The saturation field of a Heisenberg magnet on the complete graph of five sites

Site i has spin sᵢ and spin vector Sᵢ (ħ = 1). When −BΣᵢ Sᵢᶻ is added, the fully polarized state is a ground state exactly when B ≥ B*. Enclose B* for
  (a) H = 2S₁·S₂ + 3S₁·S₃ + 2S₁·S₄ + 3S₁·S₅ + 2S₂·S₃ + 3S₂·S₄ + 3S₂·S₅ + 3S₃·S₄ + 2S₃·S₅ + 2S₄·S₅, with all spins 1/2
  (b) H = S₁·S₂ + 2S₁·S₃ + 3S₁·S₄ + S₁·S₅ + 2S₂·S₃ + S₂·S₄ + 3S₂·S₅ + 2S₃·S₄ + 2S₃·S₅ + S₄·S₅, with all spins 1/2
  (c) H = S₁·S₂ + 4S₁·S₃ + 4S₁·S₄ + S₁·S₅ + 4S₂·S₃ + S₂·S₄ + 4S₂·S₅ + S₃·S₄ + S₃·S₅ + 4S₄·S₅, with all spins 1/2

Bounds are rounded outwards (lower ones down, upper ones up). Percentages come from the rounded numbers as printed.

(a) Put nᵢ = sᵢ − Sᵢᶻ ≥ 0 and let J be the couplings. Counted from the polarized state, the energy is Σ Jnᵢnⱼ + Σ (B − Σⱼ Jsⱼ)nᵢ plus the transverse exchange. With |A|² = A†A, that exchange is the cross part of W/2, where
  W = (1/4)|4S₁⁺ + 2S₂⁺ + 3S₃⁺ + 2S₄⁺ + 3S₅⁺|² + (1/12)|6S₂⁺ + S₃⁺ + 4S₄⁺ + 3S₅⁺|² + (1/4)|−S₃⁺ − S₄⁺ + 2S₅⁺|² + (1/204)|17S₃⁺ + 11S₄⁺|² + (14/17)|S₄⁺|².
The rest of W is Σ κᵢSᵢ⁻Sᵢ⁺, and Sᵢ⁻Sᵢ⁺ = nᵢ(2sᵢ + 1 − nᵢ) ≤ 2sᵢnᵢ. Both W and Σ Jnᵢnⱼ are nonnegative and can be dropped. So no number of flips lowers the energy once B ≥ Σⱼ Jsⱼ + κᵢsᵢ at every site:
site | Σⱼ Jsⱼ | κᵢ | field
1 | 5 | 4 | 7
2 | 5 | 1 + 3 = 4 | 7
3 | 5 | 9/4 + 1/12 + 1/4 + 17/12 = 4 | 7
4 | 5 | 1 + 4/3 + 1/4 + 121/204 + 14/17 = 4 | 7
5 | 5 | 9/4 + 3/4 + 1 = 4 | 7
So B* ≤ 7.

One magnon, made by Σ uᵢSᵢ⁻, lowers the energy if B < Σ Jsᵢsⱼ(uᵢ − uⱼ)²/Σ sᵢuᵢ². With u = (4, 1, −3, 1, −3),
  B* ≥ [3² + (3/2)·7² + (5/2)·4²]/[(1/2)·4² + 1² + 3²] = 245/36 ≥ 6.8055.

Hence 6.8055 ≤ B* ≤ 7, a gap of 2.9% of the lower bound. Numerically (uncertified) B* ≈ 6.8090, so the upper bound has 98% of the slack.

(b) Now
  W = 2|S₁⁺ + S₂⁺ + S₃⁺ + S₄⁺ + S₅⁺|² + |S₁⁺ − S₂⁺ + S₄⁺ − S₅⁺|².
It is enough that B reach these fields:
site | Σⱼ Jsⱼ | κᵢ | field
1 | 7/2 | 2 + 1 = 3 | 5
2 | 7/2 | 2 + 1 = 3 | 5
3 | 4 | 2 | 5
4 | 7/2 | 2 + 1 = 3 | 5
5 | 7/2 | 2 + 1 = 3 | 5
So B* ≤ 5.

With u = (−1, 2, −2, 2, −1),
  B* ≥ [2·3² + 1² + 4²]/[1² + (3/2)·2²] = 5. The bounds meet, so B* = 5.

(c) Now
  W = (1/6)|6S₁⁺ + S₂⁺ + 4S₃⁺ + 4S₄⁺ + S₅⁺|² + (1/30)|10S₂⁺ + 10S₃⁺ − 5S₄⁺ + S₅⁺|² + (1/10)|5S₂⁺ + 4S₄⁺ + 7S₅⁺|² + (1/90)|9S₄⁺ + 7S₅⁺|² + (16/45)|S₅⁺|².
It is enough that B reach these fields:
site | Σⱼ Jsⱼ | κᵢ | field
1 | 5 | 6 | 8
2 | 5 | 1/6 + 10/3 + 5/2 = 6 | 8
3 | 5 | 8/3 + 10/3 = 6 | 8
4 | 5 | 8/3 + 5/6 + 8/5 + 9/10 = 6 | 8
5 | 5 | 1/6 + 1/30 + 49/10 + 49/90 + 16/45 = 6 | 8
So B* ≤ 8.

With u = (−3, −2, 3, 2, 0),
  B* ≥ [(1/2)·1² + 6² + 2·5² + (1/2)·3² + (1/4)·4² + 2·2²]/[3² + 2²] = 103/13 ≥ 7.9230.

Hence 7.9230 ≤ B* ≤ 8, a gap of 0.97% of the lower bound. Numerically B* ≈ 7.9271, so the upper bound has 95% of the slack.